A quantum Hall bilayer at total filling 1 of graphene's N = 1 Landau level, with bare Coulomb repulsion

Spin-polarized electrons, half in each of two infinite planes, are confined to graphene's N = 1 Landau level, at total filling ν = 1, with no tunnelling. Lengths are in magnetic lengths ℓ, and energies in e²/ℓ. The pair potential is v(r) = 1/r, with transform v̂(k) = 2π/k. The level's form factor is F = 1 − (1/4)x, with x = k². Between the layers it is v_o = v(√(r² + d²)), for separations d = 0.5, 1.5 and 5. We bound ε, the least interaction energy per particle less the uniform mean field, in this projected model.

Bounds are rounded outwards: lower ones and their terms down, and upper ones (the trial states' energies) up. Gaps and percentages come from the printed numbers.

A particle has on average aₘ ≥ 0 partners of relative angular momentum m in its own layer, and bₘ ≥ 0 in the other. The guiding centres Rⱼ have three nonnegative structure factors s = ⟨|Σⱼσⱼ exp(ik·Rⱼ)|²⟩/N, averaged over angles. In s₊, σ = 1 and the mean density's peak is removed; in s₋, σ = ±1 by layer; and in sₓ, σ flips the layer. With [f] = ∫s f exp(−x/2) dx, x = k² and Laguerre's Lₘ(x),

aₘ = 1 − 2(−1)ᵐ + ([Lₘ]₊ + [Lₘ]₋)/2, bₘ = 1 + ([Lₘ]₊ − [Lₘ]₋)/2, [Lₘ]ₓ = (−1)ᵐ(2 − bₘ).

The last relation holds because swapping a pair's labels is, by the statistics, swapping its positions. Likewise aₘ = 0 for even m. With U_± = F²(v̂ ± v̂_o)/(8π), ε = ε₀ + ([U₊]₊ + [U₋]₋)/2, where ε₀ = −½∫(U₊ + U₋) exp(−x/2) dx = −0.4309, rounded down. Since s ≥ 0, any W ≤ U has [W] ≤ [U], and any Y ≥ 0 has [Y] ≥ 0. A certificate is a W whose moment the constraints bound from below. Interval arithmetic proves each inequality for all x > 0.

d = 0.5.
W₊ = 0.00923L₀ − 0.000075L₁ − 0.00197L₂ + 0.00002L₃ − 0.003665L₄ + 0.001515L₆ + 0.0007L₇ = 0.005755 + 0.004625x + 0.013525x²/2 − 0.04016x³/6 + 0.04356x⁴/24 − 0.02379x⁵/120 + 0.006415x⁶/720 − 0.0007x⁷/5040 ≤ U₊
W₋ = 0.00932L₀ + 0.000075L₁ − 0.00196L₂ − 0.00002L₃ − 0.003625L₄ + 0.001515L₆ + 0.00071L₇ = 0.006015 + 0.004345x + 0.013865x²/2 − 0.04063x³/6 + 0.04395x⁴/24 − 0.024x⁵/120 + 0.006485x⁶/720 − 0.00071x⁷/5040 ≤ U₋
Y = 0.00009L₀ − 0.00015L₁ + 0.00001L₂ + 0.00004L₃ + 0.00004L₄ − 0.00001L₇ = 0.00002 − 0.00008x + 0.00016x²/2 + 0.00015x³/6 − 0.00031x⁴/24 + 0.00021x⁵/120 − 0.00007x⁶/720 + 0.00001x⁷/5040 ≥ 0

x | 0.5 | 1 | 2 | 3.4 | 3.9 | 5.9 | 9.7 | 15
U₊ | 0.4608 | 0.2259 | 0.0660 | 0.0043 | 0.0001 | 0.0301 | 0.1973 | 0.5586
W₊ | 0.0090 | 0.0121 | 0.0118 | 0.0021 | 0.0001 | 0.0170 | −0.0789 | −1.898
U₋ | 0.0806 | 0.0553 | 0.0224 | 0.0018 | 0.00005 | 0.0163 | 0.1287 | 0.4178
W₋ | 0.0092 | 0.0122 | 0.0117 | 0.0018 | −0.0003 | 0.0162 | −0.0783 | −1.866
Y | 2×10⁻⁶ | 0.00003 | 0.0002 | 0.0006 | 0.0007 | 0.0007 | 0.0006 | 0.0078

So [W₊]₊ + [W₋]₋ − [Y]ₓ = 0.01738 − 0.01151ν + 0.00141a₇, and ε ≥ −0.4309 + 0.0029 = −0.4280.

d = 1.5.
W₊ = 0.013395L₀ − 0.00004L₁ − 0.00305L₂ + 0.00001L₃ − 0.005335L₄ + 0.00215L₆ + 0.000975L₇ = 0.008105 + 0.007725x + 0.017695x²/2 − 0.055795x³/6 + 0.06104x⁴/24 − 0.033375x⁵/120 + 0.008975x⁶/720 − 0.000975x⁷/5040 ≤ U₊
W₋ = 0.013455L₀ + 0.00004L₁ − 0.00305L₂ − 0.00001L₃ − 0.005305L₄ + 0.00215L₆ + 0.000985L₇ = 0.008265 + 0.007515x + 0.018025x²/2 − 0.056245x³/6 + 0.06142x⁴/24 − 0.033585x⁵/120 + 0.009045x⁶/720 − 0.000985x⁷/5040 ≤ U₋
Y = 0.00006L₀ − 0.00008L₁ + 0.00002L₃ + 0.00003L₄ − 0.00001L₇ = 0.00002 − 0.00003x + 0.00003x²/2 + 0.00021x³/6 − 0.00032x⁴/24 + 0.00021x⁵/120 − 0.00007x⁶/720 + 0.00001x⁷/5040 ≥ 0

x | 0.5 | 1 | 2 | 3.5 | 3.6 | 6 | 8.6 | 15
U₊ | 0.3644 | 0.1720 | 0.0495 | 0.0022 | 0.0014 | 0.0262 | 0.1141 | 0.4896
W₊ | 0.0132 | 0.0177 | 0.0171 | 0.0021 | 0.0013 | 0.0252 | 0.0126 | −2.781
U₋ | 0.1770 | 0.1092 | 0.0389 | 0.0020 | 0.0012 | 0.0249 | 0.1114 | 0.4867
W₋ | 0.0133 | 0.0177 | 0.0171 | 0.0019 | 0.0012 | 0.0248 | 0.0121 | −2.759
Y | 0.00001 | 0.00003 | 0.0001 | 0.0004 | 0.0004 | 0.0003 | 0.0001 | 0.0066

So [W₊]₊ + [W₋]₋ − [Y]ₓ = 0.02458 − 0.01621ν + 0.00196a₇, and ε ≥ −0.4309 + 0.0041 = −0.4268.

d = 5.
W₊ = 0.01375L₀ − 0.00315L₂ − 0.00545L₄ + 0.0022L₆ + 0.001L₇ = 0.00835 + 0.0079x + 0.01815x²/2 − 0.0572x³/6 + 0.06255x⁴/24 − 0.0342x⁵/120 + 0.0092x⁶/720 − 0.001x⁷/5040 ≤ U₊
W₋ = W₊ ≤ U₋

x | 0.5 | 1.1 | 2 | 3.6 | 6 | 6.5 | 10 | 15
U₊ | 0.2786 | 0.1260 | 0.0442 | 0.0013 | 0.0255 | 0.0383 | 0.1779 | 0.4882
W₊ | 0.0135 | 0.0187 | 0.0176 | 0.0013 | 0.0254 | 0.0369 | −0.1823 | −2.841
U₋ | 0.2628 | 0.1246 | 0.0442 | 0.0013 | 0.0255 | 0.0383 | 0.1779 | 0.4882

So [W₊]₊ + [W₋]₋ = 0.0254 − 0.0167ν + 0.002a₇, and ε ≥ −0.4309 + 0.0043 = −0.4266.

Upper bounds come from Hartree–Fock states. In a coherent one every electron is in the layers' even superposition, and in a staggered one each layer has its own shifted copy of the pattern.

State | d = 0.5 | d = 1.5 | d = 5
coherent uniform occupation | −0.381 | −0.326 | −0.262
staggered stripes | −0.356 (period 4.9) | −0.350 (period 4.2) | −0.350 (period 4.1)
staggered triangular Wigner crystal | −0.361 | −0.361 | −0.361
staggered square Wigner crystal | −0.362 | −0.361 | −0.361
staggered square crystal of 2-particle bubbles | −0.358 | −0.350 | −0.346

Optimized lower bounds follow, first from the pair constraints up to a given m, and last with one group of them left out.

Constraints | d = 0.5 | d = 1.5 | d = 5 | Time
s ≥ 0 alone | −0.431 | −0.431 | −0.431 | –
m ≤ 1 | −0.431 | −0.431 | −0.431 | 0.09 s
m ≤ 3 | −0.431 | −0.431 | −0.431 | 0.1 s
m ≤ 5 | −0.431 | −0.431 | −0.431 | 0.1 s
m ≤ 7 | −0.428 | −0.427 | −0.427 | 0.2 s
m ≤ 11 | −0.428 | −0.427 | −0.427 | 0.3 s
m ≤ 15 | −0.428 | −0.427 | −0.427 | 0.6 s
m ≤ 19 | −0.428 | −0.427 | −0.427 | 0.7 s
m ≤ 19 without the statistics' zeros | −0.430 | −0.430 | −0.429 | –
m ≤ 18 without aₘ ≥ 0 | −0.428 | −0.427 | −0.427 | –
m ≤ 19 without bₘ ≥ 0 | −0.428 | −0.427 | −0.427 | –
m ≤ 19 without sₓ ≥ 0 | −0.428 | −0.427 | −0.427 | –

With gaps relative to the best trial energy:
At d = 0.5, −0.428 ≤ ε ≤ −0.381 (12%).
At d = 1.5, −0.4268 ≤ ε ≤ −0.361 (18%), so the coherent uniform state (Halperin's 111) isn't the ground state.
At d = 5, −0.4266 ≤ ε ≤ −0.361 (18%), so the coherent uniform state (Halperin's 111) isn't the ground state.

The first amplitudes at the relaxations' optima are uncertified, and 0 means under 0.0005.

m | 0 | 1 | 2 | 3 | 4 | 5 | 6 | 7
pseudopotential Vₘ in a layer | 0.706 | 0.492 | 0.376 | 0.293 | 0.252 | 0.225 | 0.205 | 0.189
d = 0.5, Vₘ across | 0.573 | 0.432 | 0.345 | 0.286 | 0.249 | 0.223 | 0.203 | 0.188
d = 0.5, aₘ | 0 | 0.17 | 0 | 4.64 | 0 | 1.55 | 0 | 0
d = 0.5, bₘ | 0.42 | 2.59 | 0.37 | 0.23 | 0.82 | 1.13 | 1.36 | 0.42
d = 1.5, Vₘ across | 0.404 | 0.337 | 0.289 | 0.255 | 0.229 | 0.209 | 0.193 | 0.180
d = 1.5, aₘ | 0 | 0.17 | 0 | 4.62 | 0 | 1.63 | 0 | 0
d = 1.5, bₘ | 0.51 | 2.49 | 0.17 | 0.28 | 0.97 | 1.52 | 1.09 | 0.72
d = 5, Vₘ across | 0.182 | 0.172 | 0.164 | 0.156 | 0.150 | 0.144 | 0.139 | 0.134
d = 5, aₘ | 0 | 0.17 | 0 | 4.62 | 0 | 1.64 | 0 | 0
d = 5, bₘ | 0.46 | 2.52 | 0.48 | 0.07 | 0.68 | 1.07 | 1.75 | 0.88